A two-dimensional donor in a disc with a magnetic field: local-energy bounds

In effective atomic units, H = ½(−i∇ + A)² − 1/r acts in the 2D continuum region r < 2, with ψ = 0 at r = 2. The vector potential A_φ = 0.25r describes a uniform field B = 0.5. States go as e^(imφ). Bound E, the second level with m = 0, from both sides. Levels are counted within that sector.

Bounds, including intermediate ones, are rounded outwards (lower ones down, upper ones up). Gaps and shortfalls come from the printed numbers.

Here ½(m/r + A_φ)² = 0.03125r². The term 0.03125r² is at least 0. Removing the wall at r = 2 lowers every level, to the Coulomb level n = 3/2, so E ≥ −1²/(2·1.5²) ≥ −0.2223. A share 0.72 of the kinetic energy holds −1/r above its level n = 1/2, −2/0.72. The other 0.28 sees the empty cavity, whose second level exceeds 3.808, so E ≥ 0.28·3.808 − 2/0.72 ≥ −1.712.

Put r = 2x and write the radial function as f(x). On 0 < x < 1,
  Hf = [−x f″ − f′ − (4 − x³)f]/(8x).
The boundary condition is f(1) = 0. Any such f with one simple node and a bounded local energy e = Hf/f is the second eigenfunction of H − e, with eigenvalue 0, so E lies between the extremes of e. The node is put at x = 8/27. For e to stay finite, f needs f′(0) = −4f(0) (the cusp), f″(1) = −f′(1) and f″(8/27) = −(27/8)f′(8/27).

The simplest choice is f = 194176 − 776704x + 91822x² + 1393571x³ − 1159878x⁴ + 257013x⁵ = (1 − x)(8 − 27x)(24272 + 9102x − 30619x² + 9519x³). Then e = (342441 − 115499x − 13804x² + 9102x³ − 30619x⁴ + 9519x⁵)/(194176 + 72816x − 244952x² + 76152x³), which is least near x = 0.39 and greatest at x = 1, so 1.555 ≤ E ≤ 2.049.

Degree 6 allows:
  f = (1 − x)(8 − 27x)(1472 + 552x − 1724x² + 179x³ + 243x⁴) = 11776 − 47104x + 6632x² + 76676x³ − 50869x⁴ − 3672x⁵ + 6561x⁶,
  f′ = −47104 + 13264x + 230028x² − 203476x³ − 18360x⁴ + 39366x⁵,
  f″ = 13264 + 460056x − 610428x² − 73440x³ + 196830x⁴,
  8x·Hf = 161888x − 716612x² + 518976x³ + 248172x⁴ − 214876x⁵ + 50432x⁶ − 50869x⁷ − 3672x⁸ + 6561x⁹,
  e = (20236 − 1044x − 7992x² − 420x³ − 1724x⁴ + 179x⁵ + 243x⁶)/(11776 + 4416x − 13792x² + 1432x³ + 1944x⁴).
Expand both polynomials in x^j(1 − x)^(6 − j):
j | numerator | denominator | ratio
0 | 20236 | 11776 | 1.718
1 | 120372 | 75072 | 1.603
2 | 290328 | 184928 | 1.570
3 | 361892 | 225944 | 1.602
4 | 242164 | 144288 | 1.678
5 | 79699 | 45752 | 1.742
6 | 9478 | 5776 | 1.641
The denominators are positive, so f has no other zero and e is a weighted mean of the ratios. Rows 2 and 5, rounded outwards, prove 1.569 ≤ E ≤ 1.742. Subdivision sharpens that to 1.607 ≤ E ≤ 1.719, with e least near x = 0.35.

Degree 7 does better:
  f = (1 − x)(8 − 27x)(5936 + 2226x − 6277x² − 1767x³ + 3769x⁴ − 999x⁵) = 47488 − 189952x + 32146x² + 265661x³ − 77482x⁴ − 187616x⁵ + 136728x⁶ − 26973x⁷,
  f′ = −189952 + 64292x + 796983x² − 309928x³ − 938080x⁴ + 820368x⁵ − 188811x⁶,
  f″ = 64292 + 1593966x − 929784x² − 3752320x³ + 4101840x⁴ − 1132866x⁵,
  8x·Hf = 631224x − 2519533x² + 224556x³ + 4810376x⁴ − 4139598x⁵ + 1040426x⁶ + 30410x⁷ − 187616x⁸ + 136728x⁹ − 26973x¹⁰,
  e = (78903 + 30259x − 105845x² + 36101x³ − 2281x⁴ − 1767x⁵ + 3769x⁶ − 999x⁷)/(47488 + 17808x − 50216x² − 14136x³ + 30152x⁴ − 7992x⁵).
Expand both polynomials in x^j(1 − x)^(7 − j):
j | numerator | denominator | ratio
0 | 78903 | 47488 | 1.6615
1 | 582580 | 350224 | 1.6634
2 | 1732672 | 1053880 | 1.6441
3 | 2722366 | 1663984 | 1.6361
4 | 2450458 | 1489688 | 1.6449
5 | 1260394 | 759856 | 1.6587
6 | 342446 | 206112 | 1.6615
7 | 38140 | 23104 | 1.6508
Rows 3 and 1, rounded outwards, prove 1.6360 ≤ E ≤ 1.6635. Subdivision sharpens that to 1.6457 ≤ E ≤ 1.6617, with e least near x = 0.46.

The next level in the sector is Δ ≈ 5.32 higher. Polynomials that share a numerical solution's node, near x = 0.2965, are fitted to flatten e about its energy. Checked exactly, they give:
degree | lower | upper | gap/Δ | seconds
7 | 1.6457 | 1.6551 | 0.0018 | 0.01
9 | 1.651624 | 1.651698 | 1.4e-5 | 0.02
11 | 1.65165474 | 1.65165522 | 9.0e-8 | 0.02

At E ≈ 1.6517 the eigenfunction's series begins 1 − 4x + 0.697x² + 5.56x³ − 1.90x⁴ − 2.80x⁵, and f/47488 begins 1 − 4x + 0.677x² + 5.59x³ − 1.63x⁴ − 3.95x⁵. The printed f of degree 7 has ⟨r⟩ ≈ 1.085, against 1.084 for the eigenfunction (both uncertified). Its bounds are 0.0030 Δ apart, while its mean energy is only 3.5e-7 Δ below E (from unrounded values). With the node held at 8/27, the fit of degree 11 gives only 1.649 ≤ E ≤ 1.661, a gap of 0.0023 Δ. The comparison bounds fall short of the best upper bound by 0.35 Δ (free atom) and 0.63 Δ (shared kinetic energy).

Local-energy bounds on the lowest level at five values of m:
m | lower | upper
1 | 1.0478 | 1.0479
0 | −1.9711 | −1.9710
−1 | 0.5478 | 0.5479
−2 | 1.9718 | 1.9719
−3 | 3.6061 | 3.6062
So E lies above the lowest levels of m = 1, 0 and −1, and below every level of m = −2 and −3.